BH₃⁷⁺ as an irregular planar cluster: a lower bound from the local energy, built term by term

An electron moves around these fixed nuclei, with positions (x, y, z) in bohr:
  1: charge 5 at (−0.02, 0, 0)
  2: charge 1 at (0.27, −0.65, 0)
  3: charge 1 at (0.55, 0.33, 0)
  4: charge 1 at (1.2, −0.24, 0)
E is the ground-state energy. In atomic units, without the constant repulsion between the nuclei, H = −∇²/2 + V, where V is the sum over the nuclei of −(charge)/(distance from the nucleus). Write Δ for ∇².
A variational calculation with many Gaussians gives E ≈ −16.259 (computed). The task is to prove a lower bound without a basis set.

Terms that are alike share a coefficient, and are written as sums:
  Σ is over all the nuclei
  Σ_A is over nucleus 1
  Σ_B is over nucleus 2
  Σ_C is over nucleus 3
  Σ_D is over nucleus 4
  Σ_K is over the pair (1, 3), 0.66 apart
  Σ_L is over the pair (1, 2), 0.71 apart
  Σ_M is over the pair (3, 4), 0.86 apart
  Σ_N is over the pair (2, 3), 1.0 apart
  Σ_O is over the pair (2, 4), 1.0 apart
  Σ_P is over the pair (1, 4), 1.2 apart
Inside a sum, a is the electron's distance from the first nucleus and b from the second. So |∇a| = 1 and Δa = 2/a, and c = ∇a·∇b is the cosine of the angle between the directions to the two nuclei. Also r² = x² + y² + z².

The local energy of φ = exp(−S) is
  W = Hφ/φ = V + ΔS/2 − |∇S|²/2.
For any state ψ, integration by parts gives ⟨ψ|H − W|ψ⟩ = ∫|∇ψ − ψ∇φ/φ|²/2 ≥ 0, so E ≥ inf W (Barta's inequality). Here S must be finite inside the region. It may have cusps, but no kink across a surface, which would add a delta function to W. W is concave in the coefficients of S, so optimizing them is a convex problem with one constraint for each configuration, and only a few constraints are active. Adding a multiple of f to S changes W at the rate Δf/2 − ∇S·∇f. It can raise the best bound by at most its coefficient times the sum of these rates, weighted by the active constraints' Lagrange multipliers. Limits are for ε → 0⁺. Where W diverges, the constraint is that its leading coefficient is not negative, and the rates are those of that coefficient. The rates use the printed coefficients. Multipliers and optimized values are only computed. The multipliers add up to 1, apart from those where W diverges, and negligible ones are left out. “Proved” means that W ≥ the bound was verified for all configurations by interval arithmetic on boxes, with 1/r as a coordinate far away, and with each pole bounded through its coefficient. Proved bounds are rounded down, and the gaps and their percentages come from the bounds and E as printed.

Start with S = α Σ_A(a) + β Σ_B(a) + γ Σ_C(a) + δ Σ_D(a), a product of orbitals on all the nuclei. W's poles at the nuclei must not be negative, so α ≥ 5, β ≥ 1, γ ≥ 1 and δ ≥ 1. But far away all the ∇a are parallel, so |∇S|² tends to at least 64, and the best bound is only −32. S needs each cusp only near its own nucleus.

Each new term comes from a scan of simple ones, with additive constants sized from the variational calculation. Every candidate in turn is added, with all the coefficients roughly optimized, and one is picked by how close its bound comes to the computed E, with a penalty for a long formula. The other candidates shown are sampled afterwards, favouring those that gain, but leaving out any that beat it or nearly tie. Pairs of the candidates shown are tried too, though some may be skipped. A pair is kept only if it looks clearly better than those tried that include the term picked and have no tiny coefficient. The search also tries dropping a term that it added earlier, or changing any additive constant in it. These tries are reported only when they are adopted.

Round 1. About 440 candidates are tried for a term ηf, including these:
  f = ln(Σ(exp(−5a))), for which, with m for the sum, ∇m = Σ((−5 exp(−5a))∇a), Δm = Σ((25 − 10/a) exp(−5a)) and Δf = Δm/m − |∇m|²/m².
  f = Σ_L(1/(a² + b²)), Δf = Σ_L(−12/(a² + b²)² + 8a²/(a² + b²)³ + 8b²/(a² + b²)³ + 16abc/(a² + b²)³).
  f = ln(Σ(a)), for which, with m for the sum, ∇m = Σ((1)∇a), Δm = Σ(2/a) and Δf = Δm/m − |∇m|²/m².
  f = ln(30 Σ_A(exp(−2.5a)) + Σ_B(exp(−2.5a)) + Σ_C(exp(−2.5a)) + Σ_D(exp(−2.5a))).
  f = Σ_B(1/(0.02 + a²)), Δf = Σ_B(8a²/(0.02 + a²)³ − 6/(0.02 + a²)²).
  f = Σ_K((a − b)⁴), Δf = Σ_K(8(a − b)³/a − 8(a − b)³/b + 24(1 − c)(a − b)²).
With all the coefficients optimized again:
  f | best η | bound
  ln(Σ(exp(−5a))) | −0.20 | −16.68
  Σ_L(1/(a² + b²)) | no gain (meaning under about 1% of what is left to gain)
  ln(Σ(a)) | 1.0 | −28.83
  ln(30 Σ_A(exp(−2.5a)) + Σ_B(exp(−2.5a)) + Σ_C(exp(−2.5a)) + Σ_D(exp(−2.5a))) | −3.0 | −16.46
  Σ_B(1/(0.02 + a²)) | no gain
  Σ_K((a − b)⁴) | −0.56 | −25.81
Keep ln(30 Σ_A(exp(−2.5a)) + Σ_B(exp(−2.5a)) + Σ_C(exp(−2.5a)) + Σ_D(exp(−2.5a))), so that S = α Σ_A(a) + β Σ_B(a) + γ Σ_C(a) + δ Σ_D(a) + η ln(30 Σ_A(exp(−2.5a)) + Σ_B(exp(−2.5a)) + Σ_C(exp(−2.5a)) + Σ_D(exp(−2.5a))).
With η = −3, δ = 0.07, γ = 0.02, β = 0.015 and α = −2.35, E ≥ −16.471 is proved, which leaves a gap of 0.21 to the computed E.
At the optimum, the active constraints are:
  (1) (−0.16, 0, 0), 0.14 from nucleus 1: multiplier 0.46
  (2) (0.27, 0.07, 0.16), 0.34 from nucleus 1: multiplier 0.31
  (3) (0.21, −0.16, 0.17), 0.33 from nucleus 1: multiplier 0.23

Round 2. About 440 candidates are tried for a term ζf, including these:
  f = x/(0.05 + r²), Δf = 8r²x/(0.05 + r²)³ − 10x/(0.05 + r²)².
  f = ln(Σ_A(exp(−6a)) + 1.5 Σ_B(exp(−6a)) + Σ_C(exp(−6a)) + Σ_D(exp(−6a))).
  f = x/(0.02 + r²), Δf = 8r²x/(0.02 + r²)³ − 10x/(0.02 + r²)².
  f = Σ_P(1/(a + b)), Δf = Σ_P(−2/(a(a + b)²) − 2/(b(a + b)²) + 4(1 + c)/(a + b)³).
  f = Σ_C(ln(0.05 + a²)), Δf = Σ_C(6/(0.05 + a²) − 4a²/(0.05 + a²)²).
With all the coefficients optimized again:
  f | rates at (1), (2), (3) | weighted sum | best ζ | bound
  x/(0.05 + r²) | 120, −17, −16 | 46 | 0.0027 | −16.353
  ln(Σ_A(exp(−6a)) + 1.5 Σ_B(exp(−6a)) + Σ_C(exp(−6a)) + Σ_D(exp(−6a))) | −9.7, 9.3, 12 | 1.2 | 0.014 | −16.452
  x/(0.02 + r²) | 200, −7.4, −7.6 | 88 | 0.00085 | −16.400
  Σ_P(1/(a + b)) | 2.2, −0.97, −0.93 | 0.50 | 0.17 | −16.425
  Σ_C(ln(0.05 + a²)) | −9.40, 15.2, 0.568 | 0.52 | no gain
Keep x/(0.05 + r²), so that S = α Σ_A(a) + β Σ_B(a) + γ Σ_C(a) + δ Σ_D(a) + η ln(30 Σ_A(exp(−2.5a)) + Σ_B(exp(−2.5a)) + Σ_C(exp(−2.5a)) + Σ_D(exp(−2.5a))) + ζx/(0.05 + r²).
With ζ = 0.0027, η = −2.6, δ = 0.05, γ = 0.077, β = 0.057 and α = −1.408, E ≥ −16.357 is proved, which leaves a gap of 0.098.
At the optimum, the active constraints are:
  (1) (−0.21, 0.05, 0), 0.20 from nucleus 1: multiplier 0.486
  (2) (0.22, −0.15, 0.21), 0.35 from nucleus 1: multiplier 0.28
  (3) (0.13, −0.01, 0), 0.15 from nucleus 1: multiplier 0.22
  (4) (0.56, 0.38, 0), 0.051 from nucleus 3: multiplier 0.008
  (5) (−0.05, 0.01, 0), 0.032 from nucleus 1: multiplier 0.006

Round 3. About 440 candidates are tried for a term κf, including these:
  f = Σ_P(ln(0.2 + ab)), Δf = Σ_P(2a/(b(0.2 + ab)) + 2b/(a(0.2 + ab)) + 2c/(0.2 + ab) − a²/(0.2 + ab)² − b²/(0.2 + ab)² − 2abc/(0.2 + ab)²).
  f = Σ_P(a/(a + b)), Δf = Σ_P(2/(a(a + b)) − 2(2 + c)/(a + b)² − 2a/(b(a + b)²) + 4a(1 + c)/(a + b)³).
  f = Σ_K(1/(a² + b²)), Δf = Σ_K(−12/(a² + b²)² + 8a²/(a² + b²)³ + 8b²/(a² + b²)³ + 16abc/(a² + b²)³).
  f = Σ_M(ln(a + b)), Δf = Σ_M(2/(a(a + b)) + 2/(b(a + b)) − 2(1 + c)/(a + b)²).
  f = Σ_B(a²/(0.3 + a)), Δf = Σ_B(6/(0.3 + a) − 6a/(0.3 + a)² + 2a²/(0.3 + a)³).
With all the coefficients optimized again:
  f | rates at (1), (2), (3), (4), (5) | weighted sum | best κ | bound
  Σ_P(ln(0.2 + ab)) | −5.9, −3.4, 2.0, −3.6, 130 | −2.6 | −0.0035 | −16.347
  Σ_P(a/(a + b)) | −0.31, −1.8, 0.81, −1.6, 19 | −0.38 | −0.069 | −16.338
  Σ_K(1/(a² + b²)) | 17.6, 12.0, −59.2, 23.2, 16.0 | −0.83 | no gain
  Σ_M(ln(a + b)) | −3.7, 2.0, 6.1, 16, −3.8 | 0.21 | no gain
  Σ_B(a²/(0.3 + a)) | −2.53, 2.60, 2.65, −3.07, −1.97 | 0.045 | 0.067 | −16.352
Keep Σ_P(a/(a + b)), so that S = α Σ_A(a) + β Σ_B(a) + γ Σ_C(a) + δ Σ_D(a) + η ln(30 Σ_A(exp(−2.5a)) + Σ_B(exp(−2.5a)) + Σ_C(exp(−2.5a)) + Σ_D(exp(−2.5a))) + ζx/(0.05 + r²) + κ Σ_P(a/(a + b)).
With κ = −0.07, ζ = 0.0025, η = −2.63, δ = 0.05, γ = 0.07, β = 0.0557 and α = −1.43, E ≥ −16.341 is proved, which leaves a gap of 0.082.
At the optimum, the active constraints are:
  (1) (0.07, −0.21, 0.26), 0.35 from nucleus 1: multiplier 0.49
  (2) (−0.085, 0.212, 0.001), 0.22 from nucleus 1: multiplier 0.26
  (3) (0.016, 0.089, 0.212), 0.23 from nucleus 1: multiplier 0.18
  (4) (0.12, 0.02, 0), 0.14 from nucleus 1: multiplier 0.04
  (5) (−0.032, 0.005, 0), 0.013 from nucleus 1: multiplier 0.02
  (6) (0.53, 0.41, 0), 0.082 from nucleus 3: multiplier 0.01

Round 4. About 430 candidates are tried for a term νf, including these:
  f = Σ_B(a²/(0.1 + a)), Δf = Σ_B(6/(0.1 + a) − 6a/(0.1 + a)² + 2a²/(0.1 + a)³).
  f = 1/Σ(1/(0.1 + a)), for which, with m for the sum, ∇m = Σ((−1/(0.1 + a)²)∇a), Δm = Σ(2/(0.1 + a)³ − 2/(a(0.1 + a)²)) and Δf = 2|∇m|²/m³ − Δm/m².
  f = Σ_A(1/(0.2 + a²)), Δf = Σ_A(8a²/(0.2 + a²)³ − 6/(0.2 + a²)²).
  f = ln(Σ(1/(0.1 + a)⁴)), for which, with m for the sum, ∇m = Σ((−4/(0.1 + a)⁵)∇a), Δm = Σ(20/(0.1 + a)⁶ − 8/(a(0.1 + a)⁵)) and Δf = Δm/m − |∇m|²/m².
  f = y/(0.05 + r²)², Δf = 24r²y/(0.05 + r²)⁴ − 20y/(0.05 + r²)³.
  f = Σ_K(ln(0.05 + ab)), Δf = Σ_K(2a/(b(0.05 + ab)) + 2b/(a(0.05 + ab)) + 2c/(0.05 + ab) − a²/(0.05 + ab)² − b²/(0.05 + ab)² − 2abc/(0.05 + ab)²).
With all the coefficients optimized again:
  f | rates at (1), (2), (3), (4), (5), (6) | weighted sum | best ν | bound
  Σ_B(a²/(0.1 + a)) | 2.70, −4.01, −1.55, 1.76, −2.34, −3.24 | −0.0074 | no gain
  1/Σ(1/(0.1 + a)) | −0.47, −0.60, −0.54, 0.16, 37, 3.1 | 0.29 | 0.12 | −16.322
  Σ_A(1/(0.2 + a²)) | 19, 1.1, 3.0, −27, −71, 13 | 7.8 | 0.0027 | −16.326
  ln(Σ(1/(0.1 + a)⁴)) | 31, 29, 30, 1.9, −2400, −140 | −21 | −0.0014 | −16.329
  y/(0.05 + r²)² | −130, −300, −120, −540, −1100, 29 | −210 | −0.000025 | −16.336
  Σ_K(ln(0.05 + ab)) | −9.7, −7.3, −6.6, 4.3, 760, 39 | 7.9 | 0.0029 | −16.330
Keep 1/Σ(1/(0.1 + a)), so that S = α Σ_A(a) + β Σ_B(a) + γ Σ_C(a) + δ Σ_D(a) + η ln(30 Σ_A(exp(−2.5a)) + Σ_B(exp(−2.5a)) + Σ_C(exp(−2.5a)) + Σ_D(exp(−2.5a))) + ζx/(0.05 + r²) + κ Σ_P(a/(a + b)) + ν/Σ(1/(0.1 + a)).
With ν = 0.12, κ = −0.23, ζ = 0.0009, η = −2.62, δ = 0.03, γ = 0.056, β = 0.047 and α = −1.342, E ≥ −16.324 is proved, which leaves a gap of 0.065.
At the optimum, the active constraints are:
  (1) (0.02, −0.22, 0.28), 0.36 from nucleus 1: multiplier 0.45
  (2) (−0.06, 0.08, 0.15), 0.17 from nucleus 1: multiplier 0.28
  (3) (0.2, 0.32, 0.22), 0.41 from nucleus 3: multiplier 0.1
  (4) (0.07, 0.01, 0), 0.091 from nucleus 1: multiplier 0.09
  (5) (−0.06, 0.04, 0), 0.057 from nucleus 1: multiplier 0.05
  (6) (0.53, 0.51, 0), 0.18 from nucleus 3: multiplier 0.03

Round 5. About 430 candidates are tried for a term τf, including these:
  f = Σ_O(ln(a² + b²)), Δf = Σ_O(12/(a² + b²) − 4a²/(a² + b²)² − 4b²/(a² + b²)² − 8abc/(a² + b²)²).
  f = ln(Σ(1/(0.5 + a))), for which, with m for the sum, ∇m = Σ((−1/(0.5 + a)²)∇a), Δm = Σ(2/(0.5 + a)³ − 2/(a(0.5 + a)²)) and Δf = Δm/m − |∇m|²/m².
  f = Σ_O(ln(0.2 + ab)), Δf = Σ_O(2a/(b(0.2 + ab)) + 2b/(a(0.2 + ab)) + 2c/(0.2 + ab) − a²/(0.2 + ab)² − b²/(0.2 + ab)² − 2abc/(0.2 + ab)²).
  f = ln(Σ(1/(0.3 + a²))), for which, with m for the sum, ∇m = Σ((−2a/(0.3 + a²)²)∇a), Δm = Σ(8a²/(0.3 + a²)³ − 6/(0.3 + a²)²) and Δf = Δm/m − |∇m|²/m².
  f = Σ_P(ln(0.2 + ab)).
With all the coefficients optimized again:
  f | rates at (1), (2), (3), (4), (5), (6) | weighted sum | best τ | bound
  Σ_O(ln(a² + b²)) | 1.2, −3.7, −2.6, 8.1, −7.0, −4.1 | −0.5 | −0.020 | −16.319
  ln(Σ(1/(0.5 + a))) | 1.31, 0.952, 0.880, −5.06, −8.05, 0.600 | 0.10 | 0.36 | −16.306
  Σ_O(ln(0.2 + ab)) | 2.1, −4.0, −2.8, 5.5, −6.9, −3.2 | −0.40 | −0.026 | −16.318
  ln(Σ(1/(0.3 + a²))) | 1.54, −0.239, 0.872, −6.37, −1.99, −0.200 | 0.034 | no gain
  Σ_P(ln(0.2 + ab)) | −6.0, −3.0, −5.5, 16, 50, −4.6 | −0.29 | −0.012 | −16.320
Keep ln(Σ(1/(0.5 + a))), so that S = α Σ_A(a) + β Σ_B(a) + γ Σ_C(a) + δ Σ_D(a) + η ln(30 Σ_A(exp(−2.5a)) + Σ_B(exp(−2.5a)) + Σ_C(exp(−2.5a)) + Σ_D(exp(−2.5a))) + ζx/(0.05 + r²) + κ Σ_P(a/(a + b)) + ν/Σ(1/(0.1 + a)) + τ ln(Σ(1/(0.5 + a))).
With τ = 0.36, ν = 0.6, κ = −0.14, ζ = 0.0008, η = −2.68, δ = 0.031, γ = 0.1344, β = 0.1146 and α = −1.47, E ≥ −16.307 is proved, which leaves a gap of 0.048.
At the optimum, the active constraints are:
  (1) (−0.1, −0.33, 0), 0.34 from nucleus 1: multiplier 0.26
  (2) (0.32, 0.16, 0.37), 0.47 from nucleus 3: multiplier 0.21
  (3) (0.09, 0.05, 0), 0.12 from nucleus 1: multiplier 0.2
  (4) (−0.11, 0.04, 0), 0.098 from nucleus 1: multiplier 0.17
  (5) (0.24, −0.18, 0.45), 0.55 from nucleus 1: multiplier 0.1
  (6) (−0.25, 0.02, 0), 0.23 from nucleus 1: multiplier 0.06

Round 6. Try other constants in the term 1/Σ(1/(0.1 + a)), written as 1/Σ(1/(k + a)):
  k = 0.02: −16.320
  k = 0.05: −16.316
  k = 0.3: −16.292
  k = 0.5: −16.319
Keep k = 0.3, so that S = α Σ_A(a) + β Σ_B(a) + γ Σ_C(a) + δ Σ_D(a) + η ln(30 Σ_A(exp(−2.5a)) + Σ_B(exp(−2.5a)) + Σ_C(exp(−2.5a)) + Σ_D(exp(−2.5a))) + ζx/(0.05 + r²) + κ Σ_P(a/(a + b)) + ν/Σ(1/(0.3 + a)) + τ ln(Σ(1/(0.5 + a))).
With τ = 0.35, ν = 1.32, κ = −0.2, ζ = −0.00047, η = −2.45, δ = 0.03, γ = 0.065, β = 0.06 and α = −0.956, E ≥ −16.294 is proved, which leaves a gap of 0.035.
At the optimum, the active constraints are:
  (1) (0.24, 0.07, 0.2), 0.34 from nucleus 1: multiplier 0.42
  (2) (−0.19, −0.13, 0), 0.21 from nucleus 1: multiplier 0.25
  (3) (−0.32, −0.05, 0), 0.30 from nucleus 1: multiplier 0.23
  (4) (0.023, −0.019, 0), 0.047 from nucleus 1: multiplier 0.08
  (5) (0.61, 0.5, 0), 0.18 from nucleus 3: multiplier 0.02

Round 7. About 420 candidates are tried for a term ξf, including these:
  f = Σ_N(ln(a² + b²)), Δf = Σ_N(12/(a² + b²) − 4a²/(a² + b²)² − 4b²/(a² + b²)² − 8abc/(a² + b²)²).
  f = 1/(0.2 + r²), Δf = 8r²/(0.2 + r²)³ − 6/(0.2 + r²)².
  f = ln(Σ(exp(−4a))), for which, with m for the sum, ∇m = Σ((−4 exp(−4a))∇a), Δm = Σ((16 − 8/a) exp(−4a)) and Δf = Δm/m − |∇m|²/m².
  f = √(0.05 + r²), Δf = 3/√(0.05 + r²) − r²/((0.05 + r²)√(0.05 + r²)).
With all the coefficients optimized again:
  f | rates at (1), (2), (3), (4), (5) | weighted sum | best ξ | bound
  Σ_N(ln(a² + b²)) | 4.89, −4.87, −7.20, 14.4, −6.23 | 0.21 | 0.0080 | −16.291
  1/(0.2 + r²) | 15, 3.4, 19, −67, 12 | 6.4 | 0.0018 | −16.284
  ln(Σ(exp(−4a))) | 4.1, 3.8, 9.1, −55, −1.4 | 0.34 | no gain
  √(0.05 + r²) | −0.90, 0.17, −1.4, 6.0, −3.6 | −0.25 | −0.045 | −16.286
Keep 1/(0.2 + r²), so that S = α Σ_A(a) + β Σ_B(a) + γ Σ_C(a) + δ Σ_D(a) + η ln(30 Σ_A(exp(−2.5a)) + Σ_B(exp(−2.5a)) + Σ_C(exp(−2.5a)) + Σ_D(exp(−2.5a))) + ζx/(0.05 + r²) + κ Σ_P(a/(a + b)) + ν/Σ(1/(0.3 + a)) + τ ln(Σ(1/(0.5 + a))) + ξ/(0.2 + r²).
With ξ = 0.0018, τ = 0.34, ν = 1.13, κ = −0.17, ζ = 0.00004, η = −2.52, δ = 0.037, γ = 0.075, β = 0.0653 and α = −1.107, E ≥ −16.286 is proved, which leaves a gap of 0.027.

In all, S = −1.107 Σ_A(a) + 0.0653 Σ_B(a) + 0.075 Σ_C(a) + 0.037 Σ_D(a) − 2.52 ln(30 Σ_A(exp(−2.5a)) + Σ_B(exp(−2.5a)) + Σ_C(exp(−2.5a)) + Σ_D(exp(−2.5a))) + 0.00004x/(0.05 + r²) − 0.17 Σ_P(a/(a + b)) + 1.13/Σ(1/(0.3 + a)) + 0.34 ln(Σ(1/(0.5 + a))) + 0.0018/(0.2 + r²)
gives E ≥ −16.286. The gap is 0.17% of the binding energy, −E.